A rotor, row by row in Fourier space

(a) A particle on a ring has H = p² + V on 2π-periodic functions, with p = −i d/dθ and V = −6 cos θ + (1/2) cos 2θ. Enclose its lowest energy E₀.
(b) As in (a), with H = (p − 1/4)² + V.

Bounds are rounded outwards (lower ones down, upper ones up). Gaps and percentages come from the rounded numbers as printed.

(a) On e^(inθ), H has the diagonal dₙ = n², with −3 at distance 1 and 1/4 at distance 2. For weights wₙ > 0, 2|ab| ≤ ta² + b²/t with t = wₘ/wₙ on each link shows that H ≥ E if (dₙ − E)wₙ ≥ Σ|Hₙₘ|wₘ, summed over m ≠ n, in every row. Start from w = 1 and raise the weights to the least integers that work.

For E = −19/4 the weights are 2, 5, 11, 15, 11, 5, 2 at n = −3, …, 3, and by symmetry half the rows suffice:
  n = 0: (19/4)·15 = 285/4 ≥ 3(11 + 11) + (1/4)(5 + 5) = 137/2
  n = 1: (23/4)·11 = 253/4 ≥ 3(15 + 5) + (1/4)(11 + 2) = 253/4
  n = 2: (35/4)·5 = 175/4 ≥ 3(11 + 2) + (1/4)(15 + 1) = 43
  n = 3: (55/4)·2 = 55/2 ≥ 3(5 + 1) + (1/4)(11 + 1) = 21
Further out w = 1, the left side is at least 83/4 and the right at most 21/2. So E₀ ≥ −19/4 = −4.75.

For E = −14/3 the weights are 3, 8, 18, 24, 18, 8, 3 at n = −3, …, 3, and by symmetry half the rows suffice:
  n = 0: (14/3)·24 = 112 ≥ 3(18 + 18) + (1/4)(8 + 8) = 112
  n = 1: (17/3)·18 = 102 ≥ 3(24 + 8) + (1/4)(18 + 3) = 405/4
  n = 2: (26/3)·8 = 208/3 ≥ 3(18 + 3) + (1/4)(24 + 1) = 277/4
  n = 3: (41/3)·3 = 41 ≥ 3(8 + 1) + (1/4)(18 + 1) = 127/4
Further out w = 1, the left side is at least 62/3 and the right at most 57/4. So E₀ ≥ −14/3 > −4.6667.

The amplitudes 1, 4, 11, 16, 11, 4, 1 from n = −3 give E₀ ≤ [9 + 64 + 121 + 121 + 64 + 9 − 6(4 + 44 + 176 + 176 + 44 + 4) + (1/2)(11 + 64 + 121 + 64 + 11)]/(1 + 16 + 121 + 256 + 121 + 16 + 1) = −4329/1064 < −4.0686.

So −4.6667 ≤ E₀ ≤ −4.0686, a gap of 42% of the zero-point energy (1.43). Numerically (uncertified) E₀ ≈ −4.07430. On the same scale the lower bounds −4.7500 and −4.6667 miss it by 47% and 41%, and the upper by 0.40%. Weights ignore the links' signs, and so can't pass about −4.6110, the numerical level with every link made negative.

(b) On e^(inθ), H has the diagonal dₙ = (n − 1/4)², with −3 at distance 1 and 1/4 at distance 2.

For E = −19/4 the weights are 2, 6, 13, 19, 16, 8, 3 at n = −3, …, 3:
  n = −3: (245/16)·2 = 245/8 ≥ 3(1 + 6) + (1/4)(1 + 13) = 49/2
  n = −2: (157/16)·6 = 471/8 ≥ 3(2 + 13) + (1/4)(1 + 19) = 50
  n = −1: (101/16)·13 = 1313/16 ≥ 3(6 + 19) + (1/4)(2 + 16) = 159/2
  n = 0: (77/16)·19 = 1463/16 ≥ 3(13 + 16) + (1/4)(6 + 8) = 181/2
  n = 1: (85/16)·16 = 85 ≥ 3(19 + 8) + (1/4)(13 + 3) = 85
  n = 2: (125/16)·8 = 125/2 ≥ 3(16 + 3) + (1/4)(19 + 1) = 62
  n = 3: (197/16)·3 = 591/16 ≥ 3(8 + 1) + (1/4)(16 + 1) = 125/4
Further out w = 1, the left side is at least 301/16 and the right at most 57/4. So E₀ ≥ −19/4 = −4.75.

For E = −14/3 the weights are 2, 7, 18, 28, 24, 12, 4 at n = −3, …, 3:
  n = −3: (731/48)·2 = 731/24 ≥ 3(1 + 7) + (1/4)(1 + 18) = 115/4
  n = −2: (467/48)·7 = 3269/48 ≥ 3(2 + 18) + (1/4)(1 + 28) = 269/4
  n = −1: (299/48)·18 = 897/8 ≥ 3(7 + 28) + (1/4)(2 + 24) = 223/2
  n = 0: (227/48)·28 = 1589/12 ≥ 3(18 + 24) + (1/4)(7 + 12) = 523/4
  n = 1: (251/48)·24 = 251/2 ≥ 3(28 + 12) + (1/4)(18 + 4) = 251/2
  n = 2: (371/48)·12 = 371/4 ≥ 3(24 + 4) + (1/4)(28 + 1) = 365/4
  n = 3: (587/48)·4 = 587/12 ≥ 3(12 + 1) + (1/4)(24 + 1) = 181/4
Further out w = 1, the left side is at least 899/48 and the right at most 73/4. So E₀ ≥ −14/3 > −4.667.

The amplitudes 2, 7, 12, 10, 4, 1 from n = −2 give E₀ ≤ [81/4 + 1225/16 + 9 + 225/4 + 49 + 121/16 − 6(14 + 84 + 120 + 40 + 4) + (1/2)(24 + 70 + 48 + 10)]/(4 + 49 + 144 + 100 + 16 + 1) = −10219/2512 < −4.068.

So −4.667 ≤ E₀ ≤ −4.068, a gap of 42% of the zero-point energy (1.43). Numerically (uncertified) E₀ ≈ −4.0743. On the same scale the lower bounds −4.750 and −4.667 miss it by 47% and 41%, and the upper by 0.44%. Weights ignore the links' signs, and so can't pass about −4.611, the numerical level with every link made negative.